A particle in a floor plan of 13 rectangles

A B C D E
· F G · ·
H I J · ·
K · L M ·

The columns are 4, 3, 1, 1 and 1 wide, and the rows, from the top, 3, 2, 2 and 2 high. Bound the lowest eigenvalue λ of the continuum −∇² in the lettered region, with ψ = 0 on its walls. Then bound the probabilities of some well-occupied rectangles.

Bounds, including those on probabilities, are rounded outwards (lower ones down, upper ones up). Gaps and the probabilities' ranges come from the printed bounds.

Enlarging the region lowers λ, so the enclosing 10×9 box gives λ ≥ π²(1/100 + 1/81) ≥ 0.2205. Rounding it into a disc of the same area 66 also lowers it (Faber–Krahn), so λ ≥ 2.4048²π/66 ≥ 0.2752. Along a wall-to-wall chord of length ℓ, the kinetic energy is at least π²/ℓ² per unit probability. Summed over the axis-parallel chords through a point, 1/ℓ² is 1/100 + 1/81 = 181/8100 in C; 1/81 + 1/64 = 145/5184 in J; 1/100 + 1/49 = 149/4900 in B; 1/64 + 1/49 = 113/3136 in I; 1/81 + 1/16 = 97/1296 in G; 1/64 + 1/16 = 5/64 in H; and no less in A, D, E, F, K, L and M. So λ ≥ 181π²/8100 ≥ 0.2205.

The inscribed 4×7 rectangle BCFGIJ gives λ ≤ 65π²/784 ≤ 0.8183. A better trial state mixes the normalized ground states of two rectangles, each extended by zero: u₁ on BCFGIJ (4×7, level 0.8183) and u₂ on ABCDE (10×3, level 1.196). Where they overlap, (∫uᵢuⱼ, ∫∇uᵢ·∇uⱼ) is (0.367, 0.111) for u₁u₂. These are rounded to the safe side, and ψ = 5u₁ + 2u₂ has ∫ψ² ≥ 36.34 and ∫|∇ψ|² ≤ 27.4615, so λ ≤ 0.7557.

Hersch's method gives each shared edge its own number p, and adds p∫ψ² over that edge to the energy on one side and −p∫ψ² on the other, which changes nothing in total. Each rectangle then separates into intervals with these Robin coefficients at their ends (∞ at walls), and λ is at least the lowest rectangle's level. The table gives each interval's two coefficients and its ground state, with rounded constants and coordinates measured within the rectangle, and adds up the exact levels, each rounded down.

rectangle | x ends: ground state | y ends: ground state | level ≥
A | (∞, −0.69): sinh(0.684x) | (∞, ∞): sin(πy/3) | −0.469 + 1.096 = 0.627
B | (0.69, 0.34): cos(0.508x − 0.94) | (0.15, ∞): sin(0.605(3−y)) | 0.258 + 0.365 = 0.623
C | (−0.34, 0.78): sin(0.390(1−x) + 0.46) | (0.37, ∞): sin(0.688(3−y)) | 0.152 + 0.473 = 0.625
D | (−0.78, 1.15): sinh(0.686(1−x) + 0.69) | (∞, ∞): sin(πy/3) | −0.471 + 1.096 = 0.625
E | (−1.15, ∞): sinh(0.681(1−x)) | (∞, ∞): sin(πy/3) | −0.464 + 1.096 = 0.632
F | (∞, 0.74): sin(0.777x) | (0.28, −0.15): sin(0.145y + 0.48) | 0.604 + 0.021 = 0.625
G | (−0.74, ∞): sin(0.861(1−x)) | (0.51, −0.37): sinh(0.330y + 0.77) | 0.740 − 0.109 = 0.631
H | (∞, −0.63): sinh(0.621x) | (0.49, ∞): sin(1.01(2−y)) | −0.387 + 1.022 = 0.635
I | (0.63, 0.73): cos(0.577x − 0.83) | (∞, −0.28): sin(0.550y) | 0.332 + 0.302 = 0.634
J | (−0.73, ∞): sin(0.876(1−x)) | (2.04, −0.51): sinh(0.373y + 0.18) | 0.767 − 0.139 = 0.628
K | (∞, ∞): sin(πx/4) | (∞, −0.49): sin(0.122y) | 0.616 + 0.014 = 0.630
L | (∞, 1.55): sin(2.19x) | (∞, −2.04): sinh(2.04y) | 4.784 − 4.157 = 0.627
M | (−1.55, ∞): sinh(1.36(1−x)) | (∞, ∞): sin(πy/2) | −1.843 + 2.467 = 0.624

Hence λ ≥ 0.623, set by B. Subdividing tightens this. Each row below uses the optimal p on its grid for the lower bound, and Rayleigh–Ritz with piecewise biquadratic functions for the upper one. Graded parts grow as 1:3:5:… from both ends.

parts per side | numbers p | functions | lower | upper | gap/upper | time
1 | 14 | 29 | 0.626 | 0.700 | 11% | 8 ms
2 equal | 80 | 161 | 0.646 | 0.687 | 6.0% | 20 ms
4 equal | 368 | 737 | 0.663 | 0.683 | 2.9% | 50 ms
8 equal | 1568 | 3137 | 0.6724 | 0.6808 | 1.2% | 0.2 s
8 graded | 1568 | 3137 | 0.6760 | 0.6800 | 0.59% | 0.2 s
16 graded | 6464 | 12929 | 0.6786 | 0.6799 | 0.19% | 0.7 s

The certificate's 0.623 closes 86% of the gap between Faber–Krahn's 0.2752 and the upper bound 0.6799.

Add a potential ±v where the ground state has probability P. As a trial state it gives λ(±v) ≤ λ ± vP, so with λ ≤ 0.6799, Hersch's lower bounds on λ(+v) and λ(−v) confine P.

place | v | λ(+v) ≥ | λ(−v) ≥ | proved range of P | best trial state
B | 0.1 | 0.7197 | 0.6315 | 39.8% to 48.4% | 44.1%
F | 0.1 | 0.7081 | 0.6443 | 28.2% to 35.6% | 31.9%
C | 0.2 | 0.6927 | 0.6601 | 6.4% to 9.9% | 8.1%
I | 0.2 | 0.6894 | 0.6616 | 4.7% to 9.2% | 6.8%